Is there a gap in a qubit chain with the moves 001 ↔ 010, 011 ↔ 110 and 101 ↔ 111?

Each site of an infinite chain has the states |0⟩, |1⟩, and H = Σhᵢ, where hᵢ acts on 3 consecutive sites as P₁ + P₂ + P₃, with orthogonal projectors on
P₁: 2|001⟩ − |010⟩
P₂: 2|011⟩ + |110⟩
P₃: 2|101⟩ − |111⟩
Bound Δ, the infimum of the positive spectrum over all finite defects and domain walls between zero-energy states.

All bounds are rounded outwards (lower ones down, upper ones up). The percentage width comes from the printed bounds, as does the percentage after “at least”, which is rounded down.

Up to period 3, the repeating pattern on which no term acts is 0.

Upper bounds. H maps a finite defect in such patterns only to other shapes and positions of it, and any positive level among these is at least Δ (z is the Bloch phase per step, tried at ±1). A search of hundreds of defects for low levels gave this example:
- …000 1 000… only hops, in steps of 1. On it 5H = 5 − 2z − 2z⁻¹. At z = 1 this is 1/5.

On 4 sites, h₁+h₂ splits the strings on which it acts into connected classes:
0001 0010 0100: [[4,−2,0], [−2,5,−2], [0,−2,1]]/5, eigenvalues 0, 3/5, 7/5
the 11 strings connected to 0011: eigenvalues 0, 0.0162, 0.140, 0.461, 0.615, …

On 5 sites, h₁+h₂+h₃ has these classes:
00001 00010 00100 01000: [[4,−2,0,0], [−2,5,−2,0], [0,−2,5,−2], [0,0,−2,1]]/5, characteristic polynomial x(x − 1)(25x² − 50x + 17), eigenvalues 0, (5 − 2√2)/5, 1, (5 + 2√2)/5
the 26 strings connected to 00011: eigenvalues 0.0169, 0.0277, 0.140, 0.276, …

A short certificate, checked exactly, is M = 0.1{h₁,h₂} + 0.25{h₂,h₃} + 0.35{h₃,h₄} + 0.3{h₄,h₅} + 0.2{h₁,h₃} + 0.4{h₂,h₄} + 0.4{h₃,h₅} + 0.4{h₁,h₄} + 0.6{h₂,h₅} + {h₁,h₅} + ΣᵢΣ_P aᵢ(P) Pᵢ ≥ 0, where h = ΣP:
projector | a₁, a₂, a₃, a₄, a₅ | 1 − Σa
P₁ | 0.05, 0.15, 0.23, 0.25, 0.13 | 0.19
P₂ | 0.2, 0.4, 0.4, 0, −0.19 | 0.19
P₃ | 0.2, 0.2, 0.3, 0.2, −0.09 | 0.19
The anticommutators have total weight 1 at each distance up to 4, as in H², and farther terms commute and have products ≥ 0. So the translates of M add up to at most H² − 0.19H, and Δ ≥ 0.19.

Lower bounds. Let εₘ be the least nonzero level of m consecutive terms with open ends. Terms more than 2 apart commute, so their products are ≥ 0, and ‖h‖ ≤ 1. Squaring the block and adding its translates, as Knabe did, then gives Δ ≥ (mεₘ − 2²)/(m − 2), which no length below makes positive. More flexibly, a semidefinite program makes Σᵢⱼhᵢhⱼ/(m − |i − j|) − γΣhᵢ/m + Y⊗1 − 1⊗Y ≥ 0 on the block, where Y acts on the excited states of m − 1 terms, within each class of strings that they connect. Over all translates Y cancels and only distant products are missing, so H² ≥ γH and Δ ≥ γ.
m | largest matrix | εₘ ≥ | in the class of | unknowns in Y | γ | seconds
3 | 26 | 0.0169 | 00011 | 58 | fails (≈ −0.061) | 0.02
4 | 57 | 0.0171 | 000011 | 357 | 0.199999 | 0.08
5 | 120 | 0.0171 | 0000011 | – | not run | <0.01
6 | 247 | 0.0171 | 00000011 | – | not run | 0.04

What mattered at m = 4. Each version of that inequality is limited by a worst block state (uncertified), whose products at distance 0, 1, … add up to about the best γ, in units of its energy. With Y = 0 it has 12, 35, 48, 5% of its energy on successive terms, whereas Y forces equal shares.
version | % of its energy in the leading parts of h | products by distance | γ
Y = 0 | P₂: 59, P₃: 28, P₁: 13 | 1.000, −1.132, −0.205, 0.025 | none
no products beyond distance 2 | P₁: 100 | 1.000, −0.800, ≈0 | 0.199999
full | P₁: 100 | 1.000, −0.800, ≈0, ≈0 | 0.199999

So 0.199999 ≤ Δ ≤ 1/5, a width of under 0.001% of the upper bound. The level ε₆ ≤ 0.0172, with 41, 53, 6, <1, ≈0, ≈0% of its energy on successive terms, lies at least 91% below Δ: the ends put it inside the bulk gap.